Building the Kantorovich potential of four electrons on 11 sites of a simple cubic lattice

A finite lattice model has four electrons, at most one per site. The sites are A (3,0,0), B (3,1,0), C (3,0,1), D (2,1,1), E (3,1,1), F (2,2,1), G (0,3,1), H (1,3,1), J (2,3,1), K (3,0,2), L (1,3,2). The Coulomb pair energy 120/r is rounded to w = 120, 85, 69, 60, 54, 49, 42, 40, 38, 36, 35, 33, 32, 29, 28, 28 at squared distances r² = 1, 2, 3, 4, 5, 6, 8, 9, 10, 11, 12, 13, 14, 17, 18, 19. The mean occupations are ρ = A 0.4, B 0.15, C 0.3, D 0.2, E 0.2, F 0.55, G 0.5, H 0.55, J 0.55, K 0.2, L 0.4. A plan is a mixture of configurations (lists of occupied sites) with these means, and V is the least mean repulsion of any plan. No quantum state with these occupations has less.

The pair energies are
    B   C  D   E   F  G   H   J   K   L
A 120 120 69  85  49 28  32  36  60  29
B      85 85 120  69 32  40  49  54  35
C         85 120  54 28  33  38 120  32
D            120 120 42  54  60  69  49
E                 85 33  42  54  85  40
F                    54  85 120  49  69
G                       120  60  28  85
H                           120  32 120
J                                36  85
K                                    33

Given any potential u on the sites, call a configuration's repulsion minus its sum of u its net energy. If c is the lowest of the 330 net energies, averaging gives V ≥ c + Σ u_i ρ_i. Start from the potential of ρ less the one unit of charge nearest the site (its own first), rounded: u = A 120, B 149, C 137, D 179, E 170, F 210, G 148, H 221, J 205, K 118, L 174. The lowest is BFHK, with c = 329 − 149 − 210 − 221 − 118 = −369, so V ≥ −369 + 698.25 = 329.25.

If every lowest configuration has at most k electrons in a set S, but ρ(S) > k, raising u on S by δ gains δ(ρ(S) − k), until a fuller configuration ties. Each step scans many sets for an S with a large gain. It lists the configurations that are lowest, then one that ties with them soonest and its present net energy. A site written twice counts double, and is raised by 2δ.
1. S = ACEFGJL has ρ = 2.9 but gets 1 from BFHK. ADGJ has 3 there, at 295 − 120 − 179 − 148 − 205 = −357, so δ = 12/2 = 6. Now u = (126, 149, 143, 179, 176, 216, 154, 221, 211, 118, 180), c = −375, V ≥ 340.65.
2. S = HJL has ρ = 1.5 but gets 1 from ADGJ, BFHK. ADJL has 2 there, at 328 − 126 − 179 − 211 − 180 = −368, so δ = 7. Now u = (126, 149, 143, 179, 176, 216, 154, 228, 218, 118, 187), c = −382, V ≥ 344.15.
3. S = EFGHJ has ρ = 2.35 but gets at most 2 from ADGJ, ADJL, BFHK, BHJK. AEHJ has 3 there, at 369 − 126 − 176 − 228 − 218 = −379, so δ = 3. Now u = (126, 149, 143, 179, 179, 219, 157, 231, 221, 118, 187), c = −388, V ≥ 345.2.
4. S = ABFGHJL has ρ = 3.1 but gets 3 from ADGJ, AEHJ, BFHK, BHJK. AFHL has 4 there, at 384 − 126 − 219 − 231 − 187 = −379, so δ = 9. Now u = (135, 158, 143, 179, 179, 228, 166, 240, 230, 118, 196), c = −415, V ≥ 346.1.
5. S = GH has ρ = 1.05 but gets 1 from ADGJ, AEHJ, AFHL, BFHK, BHJK. CFGH has 2 there, at 374 − 143 − 228 − 166 − 240 = −403, so δ = 12. Now u = (135, 158, 143, 179, 179, 228, 178, 252, 230, 118, 196), c = −427, V ≥ 346.7.
6. S = CDEFJKL has ρ = 2.4 but gets 2 from ADGJ, AEHJ, AFHL, BFHK, BHJK, CFGH. CFHL has 3 there, at 393 − 143 − 228 − 252 − 196 = −426, so δ = 1. Now u = (135, 158, 144, 180, 180, 229, 178, 252, 231, 119, 197), c = −429, V ≥ 347.1.
7. S = FJ has ρ = 1.1 but gets 1 from ADGJ, AEHJ, AFHL, BFHK, BHJK, CFGH, CFHL, EGJL. CFGJ has 2 there, at 354 − 144 − 229 − 178 − 231 = −428, so δ = 1. Now u = (135, 158, 144, 180, 180, 230, 178, 252, 232, 119, 197), c = −430, V ≥ 347.2.
8. S = AABCCEGKKL has ρ = 3.05 but gets 3 from ADGJ, AEHJ, AFHL, BFHK, BHJK, CFGH, CFGJ, CFHL, EGJL. AEGJ has 4 there, at 296 − 135 − 180 − 178 − 232 = −429, so δ = 1. Now u = (137, 159, 146, 180, 181, 230, 179, 252, 232, 121, 198), c = −433, V ≥ 347.25.

The lowest configurations can now be mixed into ρ, and such a plan attains the bound:
probability | configuration | repulsion | sum of u
0.2 | ADGJ | 69 + 28 + 36 + 42 + 60 + 60 = 295 | 728
0.15 | CFHL | 54 + 33 + 32 + 85 + 69 + 120 = 393 | 826
0.15 | EGJL | 33 + 54 + 40 + 60 + 85 + 85 = 357 | 790
0.1 | AFHL | 49 + 32 + 29 + 85 + 69 + 120 = 384 | 817
0.1 | BFHK | 69 + 40 + 54 + 85 + 49 + 32 = 329 | 762
0.1 | CFGJ | 54 + 28 + 38 + 54 + 120 + 60 = 354 | 787
0.05 | AEHJ | 85 + 32 + 36 + 42 + 54 + 120 = 369 | 802
0.05 | AFHK | 49 + 32 + 60 + 85 + 49 + 32 = 307 | 740
0.05 | BHJK | 40 + 49 + 54 + 120 + 32 + 36 = 331 | 764
0.05 | CFGH | 54 + 28 + 33 + 54 + 85 + 120 = 374 | 807
Hence V = 0.2·295 + 0.15·393 + 0.15·357 + 0.1·384 + 0.1·329 + 0.1·354 + 0.05·369 + 0.05·307 + 0.05·331 + 0.05·374 = 347.25, which is 134.23 below the mean field, Σ_{i<j} w_ij ρ_i ρ_j ≈ 481.48. Relative to that 134.23, the gap was 13% initially, 2.3% after step 2, 0.86% after step 4, 0.11% after step 6 and 0.037% after step 7.